Adsorbed layer on the two-sublattice honeycomb lattice, with V₁, V₂, ε_A and ε_B

The infinite two-sublattice honeycomb lattice consists of the integer points (x, y) with x − y ≡ 1 (type A) or 2 (type B) mod 3, with metric R² = x² + xy + y². Each site has an occupation n = 0 or 1, and H = Σ V nᵢnⱼ, counting each pair once, with couplings labelled by symmetry class. A particle also costs ε_A on type A and ε_B on type B. The particles model adatoms on the fcc (A) and hcp (B) hollows of a (111) face, ignoring any lower symmetry of the substrate.

class | R² | example | pairs per site
1 | 1 | (1,0) to (0,1), A–B | 3/2
2 | 3 | (1,0) to (0,2), A–A | 3/2

Bound the least energy per site E₀ at each coverage θ from 0 to 1, for (V₁, V₂, ε_A, ε_B) = (4, 1, 0, 1), (20, 5, 0, 14), (6, 1, 0, 5), (2, 1, 0, 0) and (−20, 9, 6, 0).

With spatial averages θ = ⟨n⟩ and P = ⟨nᵢnⱼ⟩, the energy per site is E = (3/2)V₁P₁ + (3/2)V₂P₂ + (1/2)ε_A θ_A + (1/2)ε_B θ_B. An inequality that holds in every state of a small cluster can be averaged over all the cluster's symmetry images. That makes it a linear constraint on these moments in any configuration, periodic or not. Below, a, b, c, … are the values on a cluster's sites, in order, and brackets give the classes of their pairs. Coexisting domains of two structures attain the chord between their points (θ, E). Kanamori's method proves a chord to be E₀ by writing E minus the chord as a sum of nonnegative terms. Overall θ = (θ_A + θ_B)/2.

For (4, 1, 0, 1), E = (1/2)θ_B + 6P₁ + (3/2)P₂. A search of periodic cells suggests these structures, with moments (θ_A, θ_B, P₁, P₂):
I: the empty lattice; (0, 0, 0, 0); θ = 0, E = 0
II: particles only at (1,0), with periods (3,0), (0,3) (6-site √3×√3 cell); (1/3, 0, 0, 0); θ = 1/6, E = 0
III: vacancies on type A and particles on type B; (0, 1, 0, 0); θ = 1/2, E = 1/2
IV: vacancies only at (1,0), (0,2), with periods (3,0), (0,3) (6-site √3×√3 cell); (1/3, 1, 1/3, 0); θ = 2/3, E = 5/2
V: vacancies only at (1,0), with periods (3,0), (0,3) (6-site √3×√3 cell); (2/3, 1, 2/3, 1/3); θ = 5/6, E = 5
VI: the full lattice; (1, 1, 1, 1); θ = 1, E = 8

Chord I–II is exact, as E = (1/2)θ_B + 6P₁ + (3/2)P₂ ≥ 0.
On the centred triangle a (1,0), b (−1,1), c (0,1), d (0,2) [types AABA; ac, bc, cd in class 1; ab, ad, bd in 2], the integer N = a+b+c+d has ⟨N⟩ = 3θ_A + θ_B and ⟨N²⟩ = 3θ_A + θ_B + 6P₁ + 6P₂, so (N−1)(N−2) ≥ 0 gives L₁ = 1 − 3θ_A − θ_B + 3P₁ + 3P₂ ≥ 0.
Chord II–III is exact, as E − ((3/2)θ − 1/4) = (1/4)L₁ + (21/4)P₁ + (3/4)P₂ ≥ 0.
On (1,0), (0,1) [types AB; in class 1], L₂ = ⟨(1−a)(1−b)⟩ = 1 − θ_A − θ_B + P₁ ≥ 0.
Chord III–IV is exact, as E − (12θ − 11/2) = (1/4)L₁ + (21/4)L₂ + (3/4)P₂ ≥ 0.
On the equilateral triangle a (1,0), b (−1,1), c (0,2) [types AAA; all pairs in class 2], (a+b+c−1)(a+b+c−2) ≥ 0 gives L₃ = 1 − 3θ_A + 3P₂ ≥ 0.
Chord IV–V is exact, as E − (15θ − 15/2) = 6L₂ + (1/2)L₃ + (1 − θ_B) ≥ 0.
On (1,0), (0,2) [types AA; in class 2], L₄ = ⟨(1−a)(1−b)⟩ = 1 − 2θ_A + P₂ ≥ 0.
Chord V–VI is exact, as E − (18θ − 10) = 6L₂ + (3/2)L₄ + (5/2)(1 − θ_B) ≥ 0.

So at chemical potential μ the ground state has θ = 1/6 for 0 < μ < 3/2, θ = 1/2 for 3/2 < μ < 12, θ = 2/3 for 12 < μ < 15 and θ = 5/6 for 15 < μ < 18. A linear program at fixed θ also bounds E₀, starting from the range that the one-site moments leave each term alone (Fréchet's inequalities). The table gives its bound at the θ of II, III, IV and V as larger clusters are admitted, and the worst gap there, relative to the 13/8 by which III beats a random arrangement with the same θ, which has E = 17/8.

θ | 1/6 | 1/2 | 2/3 | 5/6 | gap
each term alone (Fréchet) | 0 | 1/4 | 29/12 | 5 | 15%
plus L on ≤ 3 sites | 0 | 1/3 | 5/2 | 5 | 10%
plus L on ≤ 4 sites | 0 | 1/2 | 5/2 | 5 | 0

For (20, 5, 0, 14), E = 7θ_B + 30P₁ + (15/2)P₂. The candidates are:
I: θ = 0, E = 0
II: θ = 1/6, E = 0
VII: particles only at (1,0), (0,2), with periods (3,0), (0,3) (6-site √3×√3 cell); (2/3, 0, 0, 1/3); θ = 1/3, E = 5/2
III: θ = 1/2, E = 7
IV: θ = 2/3, E = 17
V: θ = 5/6, E = 59/2
VI: θ = 1, E = 89/2

Chord I–II is exact, as E = 7θ_B + 30P₁ + (15/2)P₂ ≥ 0.
Chord II–VII is exact, as E − (15θ − 5/2) = (1/2)L₁ + 2L₃ + (57/2)P₁ ≥ 0.
On (1,0), (0,1), (0,2) [types ABA; ab, bc in 1; ac in 2], (a+b+c−1)(a+b+c−2) ≥ 0 gives L₅ = 1 − 2θ_A − θ_B + 2P₁ + P₂ ≥ 0.
Chord VII–III is exact, as E − (27θ − 13/2) = (1/2)L₁ + 6L₅ + (33/2)P₁ ≥ 0.
Chord III–IV is exact, as E − (60θ − 23) = (1/2)L₁ + (33/2)L₂ + 6L₅ ≥ 0.
Chord IV–V is exact, as E − (75θ − 33) = 30L₂ + (5/2)L₃ + (1/2)(1 − θ_B) ≥ 0.
Chord V–VI is exact, as E − (90θ − 91/2) = 30L₂ + (15/2)L₄ + 8(1 − θ_B) ≥ 0.
So θ = 1/6 for 0 < μ < 15, θ = 1/3 for 15 < μ < 27, θ = 1/2 for 27 < μ < 60, θ = 2/3 for 60 < μ < 75 and θ = 5/6 for 75 < μ < 90. At θ = 1/2 the linear program's bound, with Fréchet's inequalities always kept, drops from 7 to 11/2 without L₅. No other single L matters there.

For (6, 1, 0, 5), E = (5/2)θ_B + 9P₁ + (3/2)P₂. The candidates are:
I: θ = 0, E = 0
II: θ = 1/6, E = 0
VII: θ = 1/3, E = 1/2
VIII: particles on type A and vacancies on type B; (1, 0, 0, 1); θ = 1/2, E = 3/2
V: θ = 5/6, E = 9
VI: θ = 1, E = 13

Chord I–II is exact, as E = (5/2)θ_B + 9P₁ + (3/2)P₂ ≥ 0.
Chord II–VII is exact, as E − (3θ − 1/2) = (1/2)L₃ + θ_B + 9P₁ ≥ 0.
Chord VII–VIII is exact, as E − (6θ − 3/2) = L₄ + (1/2)L₅ + 8P₁ ≥ 0.
On the sites of L₁, N = a+b+c+d has ⟨N⟩ = 3θ_A + θ_B and ⟨N²⟩ = 3θ_A + θ_B + 6P₁ + 6P₂, so (N−2)(N−3) ≥ 0 gives L₆ = 3 − 6θ_A − 2θ_B + 3P₁ + 3P₂ ≥ 0.
Chord VIII–V is exact, as E − ((45/2)θ − 39/4) = (33/4)L₂ + (3/4)L₄ + (1/4)L₆ ≥ 0.
Chord V–VI is exact, as E − (24θ − 11) = 9L₂ + (3/2)L₄ + (1/2)(1 − θ_B) ≥ 0.
So θ = 1/6 for 0 < μ < 3, θ = 1/3 for 3 < μ < 6, θ = 1/2 for 6 < μ < 45/2 and θ = 5/6 for 45/2 < μ < 24.

For (2, 1, 0, 0), E = 3P₁ + (3/2)P₂. The candidates are:
I: θ = 0, E = 0
III: θ = 1/2, E = 0
IV: θ = 2/3, E = 1
V: θ = 5/6, E = 5/2
VI: θ = 1, E = 9/2

Chord I–III is exact, as E = 3P₁ + (3/2)P₂ ≥ 0.
Chord III–IV is exact, as E − (6θ − 3) = 3L₂ + (3/2)P₂ ≥ 0.
Chord IV–V is exact, as E − (9θ − 5) = (3/2)L₂ + (1/2)L₆ + 2(1 − θ_B) ≥ 0.
Chord V–VI is exact, as E − (12θ − 15/2) = 3L₂ + (3/2)L₄ + 3(1 − θ_B) ≥ 0.
So θ = 1/2 for 0 < μ < 6, θ = 2/3 for 6 < μ < 9 and θ = 5/6 for 9 < μ < 12.

For (−20, 9, 6, 0), E = 3θ_A − 30P₁ + (27/2)P₂. The candidates are:
I: θ = 0, E = 0
V: θ = 5/6, E = −27/2
VI: θ = 1, E = −27/2

On the sites of L₂, L₇ = ⟨a(1−b)⟩ = θ_A − P₁ ≥ 0.
On the sites of L₅, (a−b+c)(a−b+c−1) ≥ 0 gives L₈ = θ_B − 2P₁ + P₂ ≥ 0.
On the sites of L₁, N = a+b−c+d has ⟨N⟩ = 3θ_A − θ_B and ⟨N²⟩ = 3θ_A + θ_B − 6P₁ + 6P₂, so N(N−1) ≥ 0 gives L₉ = θ_B − 3P₁ + 3P₂ ≥ 0.
Chord I–V is exact, as E + (81/5)θ = (111/10)L₇ + (27/5)L₈ + (27/10)L₉ ≥ 0.
Chord V–VI is exact, as E + 27/2 = 3L₇ + (27/2)L₈ + (27/2)(1 − θ_B) ≥ 0.
So θ = 5/6 for −81/5 < μ < 0.

The searches whose results were kept took 0.5 s.